A spin glass with unequal bonds on the kagome lattice, repeating every 27 sites

The infinite kagome lattice consists of the integer points (x, y) with x and y not both even, with metric R² = x² + xy + y². Spins σ = ±1 have H = −Σ J σσ′, with bonds on the pairs at R² = 1. The couplings have periods (6,0) and (0,6). A cell's sites are a (1,0), b (3,0), c (5,0), d (0,1), e (1,1), f (2,1), g (3,1), h (4,1), i (5,1), j (1,2), k (3,2), l (5,2), m (0,3), n (1,3), o (2,3), p (3,3), q (4,3), r (5,3), s (1,4), t (3,4), u (5,4), v (0,5), w (1,5), x (2,5), y (3,5), z (4,5), A (5,5). Two letters name a bond, which may cross into the next cell. Unless listed, J = 1.

Sample 1: J = −1 on ae, bz, ru; J = −2 on ci, sw; J = 2 on aw, cA, di, fg, kp, mu, pq, pt, zA; J = −3 on ch, hk; J = 3 on ad, de, dl, lq, lr, os, sv, wx.
Sample 2: J = −1 on pq; J = −2 on ns; J = 2 on ad, ci, cA, ej, gh, mn, mu, ru, ty; J = −3 on wx; J = 3 on bg, bz, ch, di, ef, il, jm, no, os, qt, sv, vA, yz.
Sample 3: J = −1 on ad, fg, fj, no; J = −2 on ns; J = 2 on ci, cA, di, dl, gh, hi, jm, qt, ty, xy; J = −3 on by; J = 3 on bf, de, ej, il, lq, lr, mu, op, os, pt, qr, uz, wx.
Sample 4: J = −1 on by, ej, yz; J = −2 on ef, fg; J = 2 on ad, bg, bz, lr, mr, os, uz, xy; J = −3 on gk, kp; J = 3 on cv, hi, il, mn, mu, ns, pq, qt, ru, vA.

Bound each sample's ground-state energy per cell, E₀, over all configurations of the infinite lattice.

Per cell, E = −S + 2W, where S is the sum of the strengths |J|, and W is that sum over the broken (positive) terms. A loop with a negative product of J is frustrated: it must break a bond. If such loops are weighted so that those through each term add to at most its strength, their total weight is at most W. Those tried here repeat no letter, and loops must close in the infinite lattice.

Sample 1 has S = 85. Its shortest candidates have 3 terms (ade, byz, ghk, mru, svw), and the best weights give W ≥ 5. Breaking ae, by, gh, mr, vw in every cell would pay for these, but gives hilqpk no break. Allowing up to 6, 7 terms (10, 39 candidates) gives 7, 8.
The certificate puts weight 1 on ade, byz, ghk, mru, svw, optxws, chkpqli, dihkpql. So E₀ ≥ −85 + 2·8 = −69.
Setting σ = −1 only on h, i, l, p, q, r, t, u, w, x, y, z, A, and reversing all spins with each step of (6,0) or (0,6), breaks ae, bz, gh, kp, op, ru, vw, so W = 8 and E₀ = −69. The shortest loops proved 63% of W.

Sample 2 has S = 92. Its shortest candidates have 3 terms (awx, nos, pqt), and the best weights give W ≥ 4. Breaking aw, ns, pq in every cell would pay for these, but gives optxws no break. Allowing up to 6, 7 terms (6, 23 candidates) gives 5, 6.
The certificate puts weight 2 on nos; 1 on hilqpk, optxws, adicvwx, aefbyxw. So E₀ ≥ −92 + 2·6 = −80.
Setting σ = +1 on the whole cell breaks ns, pq, wx, so W = 6 and E₀ = −80. The shortest loops proved 67% of W.

Sample 3 has S = 93. Its shortest candidates have 3 terms (ade, bfg, byz, efj), and the best weights give W ≥ 4. Breaking ad, bg, bz, ef in every cell would pay for these, but gives fgkonj no break. Allowing up to 6, 7 terms (8, 30 candidates) gives 5, 6.
The certificate puts weight 1 on adicvw, aefbyx, fgkonj, mnsvAu, bghcAzy, bytqruz. So E₀ ≥ −93 + 2·6 = −81.
Setting σ = +1 only on b, f, n breaks ad, bg, bz, ef, jn, mn, so W = 6 and E₀ = −81. The shortest loops proved 67% of W.

Sample 4 has S = 88. Its shortest candidates have 3 terms (bfg, ghk, kop), and the best weights give W ≥ 3. Breaking bf, gh, ko in every cell would pay for these, but gives dejmrl no break. Allowing up to 6, 7, 8 terms (6, 29, 93 candidates) gives 5, 41/6, 7.
The certificate puts weight 1 on bfg, ghk; 1/2 on kop, qruzyt, aefgbyx, dejnmrl, defjmrl, fgkponj, koswxtp, lqtyzur, adilrmje, byxtqruz. So E₀ ≥ −88 + 2·7 = −74.
Setting σ = −1 only on f, k breaks bf, by, ej, fj, hk, ko, yz, so W = 7 and E₀ = −74. The shortest loops proved 43% of W.

All this took 0.5 s, with the cell's loops already listed.